Delsarte–Yudin bounds for 40 axes on ℝP⁶ with the Gaussian core exp(−2.5r²)

N = 40 undirected axes in ℝ⁷ act as classical particles. Two at an angle θ have the distance r = sin θ. The energy E sums exp(−2.5r²) over all 780 pairs, and E₀ is its minimum.

Bounds are rounded outwards (lower ones down, upper ones up). Gaps come from the printed bounds.

With t = cos²θ, a pair has f(t) = exp(2.5t − 2.5). The zonal polynomials of ℝP⁶ are P₁ = (7t − 1)/6, P₂ = (33t² − 18t + 1)/16, P₃ = (143t³ − 143t² + 33t − 1)/32, P₄ = (4199t⁴ − 6188t³ + 2730t² − 364t + 7)/384, … By the addition theorem, each structure factor S_k = 1 + (1/20) Σ_pairs P_k(t) is a sum of squares. For h = Σ c_k P_k,
E = 800 c₀ − 20 h(1) + Σ_pairs (f − h) + 20 Σ_(k≥1) c_k S_k,
so E₀ ≥ 800 c₀ − 20 h(1) if h ≤ f and c₁, c₂, … ≥ 0.

Where should h touch f? The uniform moments are ⟨t^j⟩ = 1/7, 1/21, 5/231, … If S₁ to S_m vanished, a particle's 39 partners would have Σ t^j = 40⟨t^j⟩ − 1 = 33/7, 19/21, −31/231, … up to j = m. Rule m, the Gauss or Radau quadrature for these sums, puts w partners at each root t of a polynomial. As f's derivatives are nonnegative, its Hermite interpolant there is an h ≤ f. Each has c_k ≥ 0, and proves E₀ ≥ 20 Σ w f. The last column is the rule's own 1 + Σ w P_(m+1)(t), which no real configuration can make negative. All entries are calculated from the unrounded t and w.
m | polynomial | t (w) | f(t) | lower bound | S_(m+1)
1 | 91t − 11 | 0.121 (39) | 0.1110 | 86.61 | −0.69
2 | t(99t − 19) | 0 (14.44), 0.192 (24.56) | 0.08208, 0.1326 | 88.857 | 1.4
At m = 3, 99t² + 72t − 11 has a root outside (0, 1). Rule 2 has S₄ = 1.2, S₅ = 0.54, S₆ = 1.4, S₇ = 0.84, S₈ = 1.0, and nothing negative up to k = 14, so by duality those degrees add nothing.

For an explicit h of degree 2, round the nodes to 0, 0.2, 0.2 (doubled where h is tangent). Calculated unrounded and shown to 6 decimals, f's divided differences are
order 0: 0.082085, 0.135335, 0.135335
order 1: 0.266251, 0.338338
order 2: 0.360434
h = 0.082085 + 0.266251t + 0.360434t(t − 0.2)
= 0.082085 + 0.194165t + 0.360434t²
= 0.126986 + 0.334941 P₁ + 0.174756 P₂.
Here f − h = t(t − 0.2)² f⁽³⁾(ξ)/6 ≥ 0, h(1) = 0.63668 and E₀ ≥ 88.85.

The best of 1000 numerical descents has, numerically, 23 kinds of site, with t from 0 to 0.287. Its verified energy gives 88.857 ≤ E₀ ≤ 88.967. Random positions average 101.74, so the correlation energy (the amount that the upper bound saves) is 12.77. Relative to the correlation energy, the gap is 18% at degree 1 and 0.86% at 2.

Of the remaining gap of 0.110, Σ (f − h) supplies 90.6% (all shares are uncertified, and from unrounded values). Here the trial's pairs are assigned to the relaxed optimum's nearest shell in t:
r | partners, relaxed | partners, trial | share of gap
0.899 | 24.6 | 22.45 | 52.6%
1.000 | 14.4 | 16.55 | 38.0%
The S_k supply 9.4%. Forbidding P_k at degree 2 adds the last column to the relative gap. A 0 means zero within the solvers' tolerance.
k | c_k | relaxed S_k | trial S_k | share of gap | loss
1 | 0.333 | 0 | 6.6×10⁻⁵ | 0.4% | 194%
2 | 0.172 | 0 | 0.0029 | 9.0% | 18%

No slack term can exceed the gap, so a ground state has every r ≥ 0.49 (by interval bounds on the last f − h; the trial's least is 0.845) and S₁ ≤ 0.110/(20c₁) ≤ 0.017.